Li₆¹⁷⁺ as a pentagonal pyramid: a lower bound from the local energy, built term by term

An electron moves around these fixed nuclei, with positions (x, y, z) in bohr:
  1: charge 3 at (0, 0, 0.46)
  2: charge 3 at (0.85, 0, −0.09)
  3: charge 3 at (0.26, 0.81, −0.09)
  4: charge 3 at (−0.69, 0.5, −0.09)
  5: charge 3 at (−0.69, −0.5, −0.09)
  6: charge 3 at (0.26, −0.81, −0.09)
E is the ground-state energy. In atomic units, without the constant repulsion between the nuclei, H = −∇²/2 + V, where V is the sum over the nuclei of −(charge)/(distance from the nucleus). Write Δ for ∇².
A variational calculation with many Gaussians gives E ≈ −20.55 (computed). The task is to prove a lower bound without a basis set.

Terms that are alike share a coefficient, and are written as sums:
  Σ is over all the nuclei
  Σ_A is over nucleus 1
  Σ_B is over nuclei 2, 3, 4, 5 and 6
  Σ_K is over the pairs (1, 2), (1, 3), (1, 4), (1, 5) and (1, 6), 1.0 apart
  Σ_L is over the pairs (2, 3), (2, 6), (3, 4), (4, 5) and (5, 6), 1.0 apart
  Σ_T is over the triples (1, 2, 3), (1, 2, 6), (1, 3, 4), (1, 4, 5) and (1, 5, 6)
Inside a sum, a, b and d are the electron's distances from the first, second and third nucleus. So |∇a| = 1 and Δa = 2/a, and c = ∇a·∇b is the cosine of the angle between the directions to the two nuclei. Also r² = x² + y² + z².

The local energy of φ = exp(−S) is
  W = Hφ/φ = V + ΔS/2 − |∇S|²/2.
For any state ψ, integration by parts gives ⟨ψ|H − W|ψ⟩ = ∫|∇ψ − ψ∇φ/φ|²/2 ≥ 0, so E ≥ inf W (Barta's inequality). Here S must be finite inside the region. It may have cusps, but no kink across a surface, which would add a delta function to W. W is concave in the coefficients of S, so optimizing them is a convex problem with one constraint for each configuration, and only a few constraints are active. Adding a multiple of f to S changes W at the rate Δf/2 − ∇S·∇f. It can raise the best bound by at most its coefficient times the sum of these rates, weighted by the active constraints' Lagrange multipliers. Limits are for ε → 0⁺. Where W diverges, the constraint is that its leading coefficient is not negative, and the rates are those of that coefficient. The rates use the printed coefficients. Multipliers and optimized values are only computed. The multipliers add up to 1, apart from those where W diverges, and negligible ones are left out. “Proved” means that W ≥ the bound was verified for all configurations by interval arithmetic on boxes, with 1/r as a coordinate far away, and with each pole bounded through its coefficient. Proved bounds are rounded down, and the gaps and their percentages come from the bounds and E as printed.

Start with S = α Σ_A(a) + β Σ_B(a), a product of orbitals on all the nuclei. W's poles at the nuclei must not be negative, so α ≥ 3 and β ≥ 3. But far away all the ∇a are parallel, so |∇S|² tends to at least 324, and the best bound is only −162. S needs each cusp only near its own nucleus.

Each new term comes from a scan of simple ones, with additive constants sized from the variational calculation. Every candidate in turn is added, with all the coefficients roughly optimized, and one is picked by how close its bound comes to the computed E, with a penalty for a long formula. The other candidates shown are sampled afterwards, favouring those that gain, but leaving out any that beat it or nearly tie. Pairs of the candidates shown are tried too, though some may be skipped. A pair is kept only if it looks clearly better than those tried that include the term picked and have no tiny coefficient. The search also tries dropping a term that it added earlier, or changing any additive constant in it. These tries are reported only when they are adopted.

Round 1. About 120 candidates are tried for a term γf, including these:
  f = Σ_L(ab/(a + b)), Δf = Σ_L(2a/(b(a + b)) + 2b/(a(a + b)) + 2c/(a + b) − 2a(2 + c)/(a + b)² − 2b(2 + c)/(a + b)² + 4ab(1 + c)/(a + b)³).
  f = z²/(0.05 + r²), Δf = 2/(0.05 + r²) − 14z²/(0.05 + r²)² + 8r²z²/(0.05 + r²)³.
  f = Σ_L((a − b)⁴), Δf = Σ_L(8(a − b)³/a − 8(a − b)³/b + 24(1 − c)(a − b)²).
  f = ln(2 Σ_A(exp(−3a)) + Σ_B(exp(−3a))).
  f = z²/√(0.05 + r²), Δf = −7z²/((0.05 + r²)√(0.05 + r²)) + 3r²z²/((0.05 + r²)²√(0.05 + r²)) + 2/√(0.05 + r²).
With all the coefficients optimized again:
  f | best γ | bound
  Σ_L(ab/(a + b)) | 3.3 | −26.8
  z²/(0.05 + r²) | no gain (meaning under about 1% of what is left to gain)
  Σ_L((a − b)⁴) | −0.45 | −32.1
  ln(2 Σ_A(exp(−3a)) + Σ_B(exp(−3a))) | −1.1 | −21.3
  z²/√(0.05 + r²) | no gain
Keep ln(2 Σ_A(exp(−3a)) + Σ_B(exp(−3a))), so that S = α Σ_A(a) + β Σ_B(a) + γ ln(2 Σ_A(exp(−3a)) + Σ_B(exp(−3a))).
With γ = −1.1, β = 0.32 and α = 0.13, E ≥ −21.35 is proved, which leaves a gap of 0.80 to the computed E.

Round 2. About 120 candidates are tried for a term δf, including these:
  f = ln(0.5 Σ_A(exp(−2.5a)) + Σ_B(exp(−2.5a))).
  f = Σ_K(ln(0.5 + (a − b)²)), Δf = Σ_K(4(a − b)/(a(0.5 + (a − b)²)) − 4(a − b)/(b(0.5 + (a − b)²)) + 4(1 − c)/(0.5 + (a − b)²) + 8(a − b)²(c − 1)/(0.5 + (a − b)²)²).
  f = Σ_L((a − b)⁴).
  f = ln(Σ(exp(−1.5a))), for which, with m for the sum, ∇m = Σ((−1.5 exp(−1.5a))∇a), Δm = Σ((2.25 − 3/a) exp(−1.5a)) and Δf = Δm/m − |∇m|²/m².
With all the coefficients optimized again:
  f | best δ | bound
  ln(0.5 Σ_A(exp(−2.5a)) + Σ_B(exp(−2.5a))) | 0.031 | −21.31
  Σ_K(ln(0.5 + (a − b)²)) | 0.049 | −21.11
  Σ_L((a − b)⁴) | −0.069 | −21.20
  ln(Σ(exp(−1.5a))) | 0.088 | −21.31
Keep Σ_K(ln(0.5 + (a − b)²)), so that S = α Σ_A(a) + β Σ_B(a) + γ ln(2 Σ_A(exp(−3a)) + Σ_B(exp(−3a))) + δ Σ_K(ln(0.5 + (a − b)²)).
With δ = 0.05, γ = −1.17, β = 0.226 and α = 0.36, E ≥ −21.12 is proved, which leaves a gap of 0.57.
At the optimum, the active constraints are:
  (1) (−0.19, 0.57, 0.08), 0.53 from nucleus 4: multiplier 0.81
  (2) (0, 0, 0.65), 0.19 from nucleus 1: multiplier 0.15
  (3) (−0.77, 0.56, −0.1), 0.10 from nucleus 4: multiplier 0.04

Round 3. About 110 candidates are tried for a term ηf, including these:
  f = Σ_T(abd/(a + b + d)³).
  f = Σ_T(ln(a + b + d)).
  f = ln(1.5 Σ_A(exp(−6a)) + Σ_B(exp(−6a))).
  f = Σ_L(ln(a² + b²)), Δf = Σ_L(12/(a² + b²) − 4a²/(a² + b²)² − 4b²/(a² + b²)² − 8abc/(a² + b²)²).
  f = ln(1.5 Σ_A(exp(−4a)) + Σ_B(exp(−4a))).
With all the coefficients optimized again:
  f | rates at (1), (2), (3) | weighted sum | best η | bound
  Σ_T(abd/(a + b + d)³) | −0.17, −0.11, 0.61 | −0.13 | −0.34 | −21.08
  Σ_T(ln(a + b + d)) | 1.4, −9.0, −9.4 | −0.59 | −0.13 | −21.05
  ln(1.5 Σ_A(exp(−6a)) + Σ_B(exp(−6a))) | 7.8, −5.2, −31 | 4.3 | 0.052 | −21.00
  Σ_L(ln(a² + b²)) | 7.6, −20, −20 | 2.4 | 0.054 | −21.04
  ln(1.5 Σ_A(exp(−4a)) + Σ_B(exp(−4a))) | 2.1, −2.5, −19 | 0.57 | 0.36 | −20.96
Keep ln(1.5 Σ_A(exp(−4a)) + Σ_B(exp(−4a))), so that S = α Σ_A(a) + β Σ_B(a) + γ ln(2 Σ_A(exp(−3a)) + Σ_B(exp(−3a))) + δ Σ_K(ln(0.5 + (a − b)²)) + η ln(1.5 Σ_A(exp(−4a)) + Σ_B(exp(−4a))).
With η = 0.35, δ = 0.06, γ = −1.74, β = 0.166 and α = 0.3, E ≥ −20.97 is proved, which leaves a gap of 0.42.
At the optimum, the active constraints are:
  (1) (−0.33, 0.54, 0.04), 0.38 from nucleus 4: multiplier 0.49
  (2) (0, 0, 0.69), 0.23 from nucleus 1: multiplier 0.25
  (3) (0, 0, 0), 0.46 from nucleus 1: multiplier 0.22
  (4) (−0.79, 0.57, −0.09), 0.12 from nucleus 4: multiplier 0.04

Round 4. About 110 candidates are tried for a term ζf, including these:
  f = Σ_T(abd/(a + b + d)³).
  f = Σ_K(ln(a + b)), Δf = Σ_K(2/(a(a + b)) + 2/(b(a + b)) − 2(1 + c)/(a + b)²).
  f = Σ_K(ln(0.2 + (a − b)²)), Δf = Σ_K(4(a − b)/(a(0.2 + (a − b)²)) − 4(a − b)/(b(0.2 + (a − b)²)) + 4(1 − c)/(0.2 + (a − b)²) + 8(a − b)²(c − 1)/(0.2 + (a − b)²)²).
  f = Σ_K(ln(0.05 + (a − b)²)), Δf = Σ_K(4(a − b)/(a(0.05 + (a − b)²)) − 4(a − b)/(b(0.05 + (a − b)²)) + 4(1 − c)/(0.05 + (a − b)²) + 8(a − b)²(c − 1)/(0.05 + (a − b)²)²).
  f = ln(0.7 Σ_A(exp(−4a)) + Σ_B(exp(−4a))).
With all the coefficients optimized again:
  f | rates at (1), (2), (3), (4) | weighted sum | best ζ | bound
  Σ_T(abd/(a + b + d)³) | −0.084, −0.32, −0.42, 0.31 | −0.20 | −0.46 | −20.89
  Σ_K(ln(a + b)) | 1.1, −12, 4.1, −12 | −2.0 | −0.082 | −20.87
  Σ_K(ln(0.2 + (a − b)²)) | −0.67, −20, 14, −7.0 | −2.5 | no gain
  Σ_K(ln(0.05 + (a − b)²)) | −11, −24, −9.5, 9.0 | −13 | −0.00064 | −20.95
  ln(0.7 Σ_A(exp(−4a)) + Σ_B(exp(−4a))) | −1.6, 2.0, 3.2, −13 | −0.1 | no gain
Keep Σ_K(ln(a + b)), so that S = α Σ_A(a) + β Σ_B(a) + γ ln(2 Σ_A(exp(−3a)) + Σ_B(exp(−3a))) + δ Σ_K(ln(0.5 + (a − b)²)) + η ln(1.5 Σ_A(exp(−4a)) + Σ_B(exp(−4a))) + ζ Σ_K(ln(a + b)).
With ζ = −0.08, η = 0.26, δ = 0.066, γ = −1.63, β = 0.23 and α = 0.47, E ≥ −20.89 is proved, which leaves a gap of 0.34.
At the optimum, the active constraints are:
  (1) (0.18, 0.58, 0.18), 0.36 from nucleus 3: multiplier 0.53
  (2) (−0.21, 0.63, 0.06), 0.52 from nucleus 4: multiplier 0.36
  (3) (−0.85, 0.62, −0.09), 0.20 from nucleus 4: multiplier 0.11
  (4) (ε, 0, 0.46), on nucleus 1: εW → α − 2.68γ − 6.64δ − 3.78η + 4.93ζ − 3 (to three digits), multiplier 0.11

Round 5. About 110 candidates are tried for a term κf, including these:
  f = ln(Σ(1/(2 + a)²)), for which, with m for the sum, ∇m = Σ((−2/(2 + a)³)∇a), Δm = Σ(6/(2 + a)⁴ − 4/(a(2 + a)³)) and Δf = Δm/m − |∇m|²/m².
  f = ln(Σ(exp(−3a))), for which, with m for the sum, ∇m = Σ((−3 exp(−3a))∇a), Δm = Σ((9 − 6/a) exp(−3a)) and Δf = Δm/m − |∇m|²/m².
  f = ln(Σ(1/(0.5 + a²))), for which, with m for the sum, ∇m = Σ((−2a/(0.5 + a²)²)∇a), Δm = Σ(8a²/(0.5 + a²)³ − 6/(0.5 + a²)²) and Δf = Δm/m − |∇m|²/m².
  f = Σ_L(ab/(1 + a + b)), Δf = Σ_L(2a/(b(1 + a + b)) + 2b/(a(1 + a + b)) + 2c/(1 + a + b) − 2a(2 + c)/(1 + a + b)² − 2b(2 + c)/(1 + a + b)² + 4ab(1 + c)/(1 + a + b)³).
  f = Σ_L(ab/(0.5 + a + b)), Δf = Σ_L(2a/(b(0.5 + a + b)) + 2b/(a(0.5 + a + b)) + 2c/(0.5 + a + b) − 2a(2 + c)/(0.5 + a + b)² − 2b(2 + c)/(0.5 + a + b)² + 4ab(1 + c)/(0.5 + a + b)³).
With all the coefficients optimized again:
  f | rates at (1), (2), (3), (4) | weighted sum | best κ | bound
  ln(Σ(1/(2 + a)²)) | −0.31, −0.099, 1.4, −0.31 | −0.080 | −0.14 | −20.87
  ln(Σ(exp(−3a))) | −1.3, 0.40, 1.1, −2.4 | −0.69 | −0.028 | −20.86
  ln(Σ(1/(0.5 + a²))) | −0.76, −0.41, 1.4, 0 | −0.40 | −0.21 | −20.82
  Σ_L(ab/(1 + a + b)) | 1.1, 0.55, −4.9, 0 | 0.24 | 0.060 | −20.86
  Σ_L(ab/(0.5 + a + b)) | 1.3, 0.57, −5.3, 0 | 0.31 | 0.040 | −20.87
Keep ln(Σ(1/(0.5 + a²))), so that S = α Σ_A(a) + β Σ_B(a) + γ ln(2 Σ_A(exp(−3a)) + Σ_B(exp(−3a))) + δ Σ_K(ln(0.5 + (a − b)²)) + η ln(1.5 Σ_A(exp(−4a)) + Σ_B(exp(−4a))) + ζ Σ_K(ln(a + b)) + κ ln(Σ(1/(0.5 + a²))).
With κ = −0.2, ζ = −0.07, η = 0.33, δ = 0.07, γ = −1.72, β = 0.187 and α = 0.45, E ≥ −20.84 is proved, which leaves a gap of 0.29.

In all, S = 0.45 Σ_A(a) + 0.187 Σ_B(a) − 1.72 ln(2 Σ_A(exp(−3a)) + Σ_B(exp(−3a))) + 0.07 Σ_K(ln(0.5 + (a − b)²)) + 0.33 ln(1.5 Σ_A(exp(−4a)) + Σ_B(exp(−4a))) − 0.07 Σ_K(ln(a + b)) − 0.2 ln(Σ(1/(0.5 + a²)))
gives E ≥ −20.84. The gap is 1.4% of the binding energy, −E.